Ground-state energy in 3 dimensions of matter with the softened repulsion 1/(r² + 2)³

Identical classical particles lie in 3 dimensions at mean density 1, with the pair energy v(r) = 1/(r² + 2)³. Bound e₀, the infimum of the energy per particle e over all periodic configurations, with any cell and any number of particles in it.

Bounds are rounded outwards (lower ones down, upper ones up). Gaps come from the printed bounds, and shares of the slack are rounded so that they add up.

The potential is a mixture of Gaussians, v = ∫ exp(−τr²) dμ with dμ = τ² exp(−2τ) dτ/Γ(3). Each is positive and has a positive transform, so it contributes at least the larger of 0 and [(π/τ)^(3/2) − 1]/2. So split v at τ = π into the narrow part s and the wide part w, with ŵ(k) = ∫₀^π (π/τ)^(3/2) exp(−π²k²/τ) dμ. Poisson summation gives
e = b + ½ Σ n s(r) + ½ Σ m ŵ(k),
where n is the mean number of partners at distance r, m ≥ 0 is the Bragg intensity at |k| > 0 (1 for each reciprocal vector of a lattice), and transforms use exp(−2πik·x). Both sums are nonnegative, as in Onsager's argument, so e₀ ≥ b = [ŵ(0) − w(0)]/2 ≈ (0.8674077 − 0.1186922)/2, which rounds down to 0.3743577.

Crystals, with both sums taken over all shells and their tails bounded:
crystal | first two r (n) | ½ Σ n s | first two k (m) | ½ Σ m ŵ | e, at most
bcc | 1.091 (8), 1.26 (6) | 0.000398 | 1.122 (12), 1.587 (6) | 0.001636 | 0.376392
fcc | 1.122 (12), 1.587 (6) | 0.000396 | 1.091 (8), 1.26 (6) | 0.001675 | 0.376429
ideal hcp | 1.122 (12), 1.587 (6) | 0.000396 | 1.029 (1.5), 1.091 (2) | 0.001681 | 0.376435
A15 | 1 (1.5), 1.118 (6) | 0.000412 | 1 (1.5), 1.118 (6) | 0.001790 | 0.376560
simple cubic | 1 (6), 1.414 (12) | 0.000523 | 1 (6), 1.414 (12) | 0.002639 | 0.377520
diamond | 0.866 (4), 1.414 (12) | 0.0008319333 | 0.866 (4), 1.414 (12) | 0.0056733670 | 0.380864

The sums can't both be small. For any radial Schwartz function g, Σ n g(r) − Σ m ĝ(k) = ĝ(0) − g(0), so g ≤ s and ĝ ≥ −ŵ give Cohn and Kumar's bound e₀ ≥ b + [ĝ(0) − g(0)]/2. One shell, the same in r and k, satisfies this identity for every cubic in x = πr² times e⁻ˣ if 8x² − 42x + 35 = 0 and n = m = eˣ/((4/3)x − 1). The larger root is x = 4.211, so r = 1.1578 and n = 14.61. A cubic can thus gain at most (14.61/2)(4.945×10⁻⁵ + 0.0001933), which rounds up to 0.00178. With x = πr² and y = πk², the transform takes x, x², x³ times e⁻ˣ to 1.5 − y, 3.75 − 5y + y², 13.125 − 26.25y + 10.5y² − y³ times e⁻ʸ. So
g = (−0.00897 + (5.75×10⁻⁵)x + 0.00211x² − 0.00034x³) e⁻ˣ has
ĝ = (−0.00543375 − 0.0016825y − 0.00146y² + 0.00034y³) e⁻ʸ.
Interval arithmetic proves both inequalities for this pair, which gains 0.001768125: e₀ ≥ 0.37612.

Optimized polynomials, verified in the same way. Gaps are relative to the correlation energy, 0.05979, by which the upper bound undercuts the 0.43618 of uncorrelated particles. The shells (uncertified) are the first with a weight over 0.001 in the relaxed optimum, the cheapest n, m ≥ 0 that obey Poisson's formula to that degree. No configuration need have them.
degree | r (n) | k (m) | lower bound | gap | seconds
3 | 1.158 (14.6) | 1.158 (14.6) | 0.376131 | 0.44% | 0.1
7 | 1.144 (13.5), 1.918 (33.5) | 1.144 (13.5), 1.918 (33.5) | 0.376232 | 0.27% | 0.2
11 | 1.142 (13.4), 1.886 (27.8) | 1.142 (13.4), 1.886 (27.8) | 0.376241 | 0.25% | 0.3
19 | 1.142 (13.4), 1.871 (25) | 1.142 (13.4), 1.871 (25) | 0.376244 | 0.25% | 0.4
31 | 1.142 (13.4), 1.871 (24.9) | 1.142 (13.4), 1.871 (24.9) | 0.376244 | 0.25% | 0.5
So 0.376244 ≤ e₀ ≤ 0.376392.

On the bcc crystal, the slack n (s − g)/2 or m (ŵ + ĝ)/2 of the last g is shared as 22.4% at r = 1.091, 35.1% at r = 1.26, 2.6% at r = 1.782, 7.1% at k = 1.122, 29.6% at k = 1.587, 1.1% at k = 1.944 and 2.1% farther out.

With the g of degree 31, Σ n (s − g) is at most twice the gap of 0.000148 in any configuration at least as good as the best crystal here. For r ≤ 0.9, s − g ≥ 0.00037, so a particle averages at most 0.80 partners there, where an ideal gas has 3.1.